# Bounds from the two-particle reduced Hamiltonian: one C–C σ bond and two unpaired electrons of triplet ortho-benzyne

Triplet ortho-benzyne (C₆H₄, SMILES C1=CC#CC=C1, with its heavy atoms numbered from the left). Bond lengths in Å: C2–C3 1.37. We keep 4 electrons in 4 localized ROHF/6-31G orbitals of the triplet, and freeze the other 36. Filled in the mean field: 1 = σ(C2–C3). Half filled: 2 = sp(C3), 3 = sp(C4). Empty: 4 = σ*(C2–C3).

H = Σ h_pq E_pq + ½ Σ (pq|rs) (E_pq E_rs − δ_qr E_ps), where E_pq = a†_p↑ a_q↑ + a†_p↓ a_q↓. It is defined by these rounded integrals, in units of 10 millihartree, with h_pq = h_qp and (pq|rs) = (qp|rs) = (rs|pq). Any others are zero.
h11 = −233, h22 = −165, h33 = −126, h44 = −107, h13 = −2, h14 = 14, h23 = −6, h24 = 2, h34 = −4
(11|11) = 74, (11|22) = 47, (11|33) = 26, (11|44) = 67, (22|22) = 61, (22|33) = 29, (22|44) = 48, (33|33) = 61, (33|44) = 27, (44|44) = 66
(12|12) = 4, (13|13) = 1, (14|14) = 14, (24|24) = 3, (34|34) = 1
(11|12) = −3, (11|13) = 5, (11|14) = −2, (11|23) = 1, (11|24) = −3, (11|34) = 3, (22|12) = 4, (22|13) = 1, (22|14) = −10, (22|24) = 1, (33|12) = −1, (33|13) = −3, (33|14) = −3, (33|24) = 2, (33|34) = −4, (44|12) = −3, (44|13) = 4, (44|14) = −1, (44|23) = 1, (44|24) = −2, (44|34) = 3
(12|14) = −2, (12|24) = −1, (12|34) = −1, (13|14) = 1, (13|24) = −1, (13|34) = 1, (14|24) = −2, (14|34) = 2

Proved bounds are rounded outwards, and the gaps between them come from the printed numbers. Means, estimates and other approximate numbers below are rounded one at a time, so a list of them can miss its exact total in the last digit, and one that shows as zero may just be small. The bounds and gains that are used to compare choices come from unrounded coefficients, so a proof with rounded ones can differ from them. Choices that are combined are tuned again together, so their gains do not simply add.

The aim is to bound the lowest energy E of 4 electrons from below, with a proof that diagonalizes only a two-particle matrix.

## A trial state

H is small enough to diagonalize numerically, so we use the ground state and its energy to choose a short trial state, allowing up to nine configurations and 36 determinants in all. For an upper bound, mix these configurations, where |2↑↓0⟩ means a†_1↑ a†_1↓ a†_2↑ a†_3↓ acting on the vacuum, and so on:
φ1 = |2↑↓0⟩ − |2↓↑0⟩
φ2 = |2020⟩
φ3 = |2200⟩
φ4 = |0↑↓2⟩ − |0↓↑2⟩
φ5 = |↑↑↓↓⟩ − |↑↓↓↑⟩ − |↓↑↑↓⟩ + |↓↓↑↑⟩
φ6 = |↑↓20⟩ − |↓↑20⟩
The determinant |2↑↓0⟩ has the energy −2·233 − 165 − 126 + 74 + 2·47 + 2·26 + 29 − 4 − 1 = −513. By the Slater–Condon rules, the lower triangle of ⟨φi|H + 513|φj⟩ is
φ1: 0
φ2: −8, 32
φ3: −8, 0, 32
φ4: 28, 0, 0, 498
φ5: −8, −2, 4, 6, 482
φ6: −2, −10, 0, −4, −14, 168
Take ψ = 50 φ1 + 12 φ2 + 11 φ3 − 3 φ4 + φ5 + φ6. Then ⟨ψ|H + 513|ψ⟩ = −14428 and ⟨ψ|ψ⟩ = 5289, so E ≤ −513 − 14428/5289 ≤ −515.72.

## Putting every pair in the lowest pair state

Each of N particles belongs to N − 1 pairs, so H is the sum over all pairs of M/(N − 1), where M = h(1) + h(2) + (N − 1) v(1, 2) is Coleman's reduced Hamiltonian for two particles, and v is the repulsion. If M's lowest eigenvalue is m, then M − m is a sum of projectors on pair states, each of which contributes the square of an operator that removes a pair. There are N(N − 1)/2 pairs, so E ≥ N m/2.

Write s12 for the singlet pair state of orbitals 1 and 2, t12 for their triplets, and so on. The diagonal of M is 2 h_pp + (N − 1)(pp|pp) for s_pp, and h_pp + h_qq + (N − 1)((pp|qq) ± (pq|pq)) for s_pq and t_pq. All eigenvalues below include the off-diagonal elements too, and were bounded in exact arithmetic.

With N = 4 electrons, the diagonal is
s11 −244, s12 −245, s13 −278, s14 −97, s22 −147, s23 −204, s24 −119, s33 −69, s34 −149, s44 −16
t12 −269, t13 −284, t14 −181, t23 −204, t24 −137, t34 −155
Its lowest singlet and triplet eigenvalues are at least −288.29 and −284.8, so E ≥ −2·288.29 = −576.58.

The same can be done with the 4 holes. The completely filled state has the energy −70. Holes repel each other as electrons do, and their one-particle matrix is minus the Fock matrix of that state, h′_pq = −h_pq − Σ_r (2 (pq|rr) − (pr|rq)):
h′11 = −102, h′22 = −137, h′33 = −97, h′44 = −225, h′12 = 5, h′13 = −8, h′14 = 15, h′23 = 2, h′24 = −1

With N = 4 holes, the diagonal is
s11 18, s12 −86, s13 −118, s14 −84, s22 −91, s23 −147, s24 −209, s33 −11, s34 −238, s44 −252
t12 −110, t13 −124, t14 −168, t23 −147, t24 −227, t34 −244
Its lowest singlet and triplet eigenvalues are at least −267.19 and −245.97, so E ≥ −70 − 2·267.19 = −604.38.

Electrons do better, so go on with electrons. The bound is still about 60.9 below the upper bound.

## Limits on how the pairs can be distributed

From now on let s12 and t12 also stand for the mean numbers of electron pairs in those states, and n1 for the mean number of electrons in orbital 1. Counting pairs gives 3 n1 = 2 s11 + Σ_q (s1q + t1q), over q ≠ 1. The bound lets all 6 pairs sit in one state, which fermions can't do. None of these quantities can be negative:
- 3 − Σ s, summed over all singlet states, which is half the excess of the total spin squared over its least value.
- 1 − n_p + s_pp, 2 − n_p − n_q + 2 s_pq and 6 − 3 n_p − 3 n_q + 2 t_pq, from squaring the operators that add a pair of electrons (the Q condition).
- n_p − 2 s_pp, n_p + s_pq − t_pq and 3 n_p − 3 s_pq − t_pq, from squaring the operators that flip a spin in p, or move a particle from p to q without or with a spin matrix (the G condition).
Subtracting any positive multiples of them from H only lowers it, and changes only the diagonal of M and a constant. Subtracting x s_pq or x t_pq lowers that element by 3x, and subtracting x n_p lowers each element by x for each of its particles in p.

Optimizing all 45 quantities together shows that they could raise the bound to about −540.12 (computed, not proved), and we look for a short proof that comes close to that. We add a few quantities at a time, and stop when the rest would close little of the gap to the upper bound.

## Round 1

The bound so far would be reached by about these numbers of pairs, after sharing out any under 0.1 among the rest:
s11 = 1.21, s13 = 4.79
They imply n ≈ (2.40, 0.00, 1.60, 0.00), against (1.99, 1.00, 1.00, 0.01) in ψ. That puts more than two electrons in orbital 1. By itself a quantity can help only if it is negative for these numbers, and it can be used most heavily if it is nearly zero in ψ. Each table has a selection of the quantities not yet subtracted. Of those that are clearly negative, it has up to seven that are most negative compared with their effect on M, and any with Σ s. Of those that are clearly positive, it has the one that is smallest in ψ. The last column is what each quantity would add alone, with the best multiples (computed, not proved).

| quantity | for these numbers | in ψ | gain |
| --- | --- | --- | --- |
| 3 − Σ s | −3.00 | 0.00 | 3.5 |
| 1 − n3 + s33 | −0.60 | 0.02 | 5.6 |
| 6 − 3 n1 − 3 n2 + 2 t12 | −1.21 | 0.01 | 3.9 |
| 6 − 3 n1 − 3 n3 + 2 t13 | −6.00 | 0.01 | 3.5 |
| 3 n1 − 3 s13 − t13 | −7.16 | 2.97 | 6.5 |
| 3 n3 − 3 s13 − t13 | −9.58 | 0.01 | 7.0 |
| 6 − 3 n1 − 3 n4 + 2 t14 | −1.21 | 0.00 | 6.8 |
| 6 − 3 n2 − 3 n3 + 2 t23 | 1.21 | 0.00 | 0.0 |

Optimizing these together, and leaving out those that add little, leads us to subtract
14(1 − n3 + s33) + 2.1(3 n3 − 3 s13 − t13)

This leaves the constant 14 to pay, and the diagonal of M becomes
s11 −244, s12 −245, s13 −251.4, s14 −97, s22 −147, s23 −196.3, s24 −119, s33 −95.6, s34 −141.3, s44 −16
t12 −269, t13 −270, t14 −181, t23 −196.3, t24 −137, t34 −147.3
Its lowest singlet and triplet eigenvalues are at least −273.04 and −273.08, so E ≥ −2·273.08 − 14 = −560.16.

## Round 2

The bound so far would be reached by about these numbers of pairs, after sharing out any under 0.1 among the rest:
t12 = 3, t13 = 3
They imply n ≈ (2.00, 1.00, 1.00, 0.00).

| quantity | for these numbers | in ψ | gain |
| --- | --- | --- | --- |
| 3 − Σ s | 3.00 | 0.00 | 0.0 |
| 1 − n1 + s11 | −1.00 | 0.00 | 4.8 |
| 2 − n1 − n2 + 2 s12 | −1.00 | 0.00 | 1.8 |
| n1 + s12 − t12 | −1.00 | 1.00 | 1.1 |
| n2 + s12 − t12 | −2.00 | 0.00 | 3.1 |
| 2 − n1 − n3 + 2 s13 | −1.00 | 0.00 | 15.6 |
| n1 + s13 − t13 | −1.00 | 0.99 | 4.8 |
| n3 + s13 − t13 | −2.00 | 0.01 | 17.3 |

Optimizing these together with the ones subtracted earlier, and leaving out those that add little, leads us to subtract, in all,
7.2(1 − n1 + s11) + 14.7(2 − n1 − n3 + 2 s13) + 17.7(3 n3 − 3 s13 − t13)

This leaves the constant 36.6 to pay, and the diagonal of M becomes
s11 −221.8, s12 −223.1, s13 −223.4, s14 −75.1, s22 −147, s23 −242.4, s24 −119, s33 −145.8, s34 −187.4, s44 −16
t12 −247.1, t13 −247.4, t14 −159.1, t23 −242.4, t24 −137, t34 −193.4
Its lowest singlet and triplet eigenvalues are at least −252.03 and −252.01, so E ≥ −2·252.03 − 36.6 = −540.66.

## Where the slack is

As we saw, all the quantities together give about −540.12. They only change the diagonal of M. The full D, Q and G conditions, whose squares also mix different orbitals, would give about −516.05 with the same limit on the spin (both computed, not proved).

The lower bound is at most 24.94 below the upper bound. Evaluating each nonnegative part in ψ shows where that slack lies.

| part | slack |
| --- | --- |
| 7.2(1 − n1 + s11) | 0.02 |
| 14.7(2 − n1 − n3 + 2 s13) | 0.07 |
| 17.7(3 n3 − 3 s13 − t13) | 0.20 |
| the pairs above the lowest eigenvalue of M | 24.63 |
| rounding of the total and of the rows above | 0.02 |

## Result

So −540.66 ≤ E ≤ −515.72 is proved for this Hamiltonian. The window is 24.94 wide (about 249 millihartree). Diagonalizing in floating point gives E ≈ −515.93, which isn't part of the proof.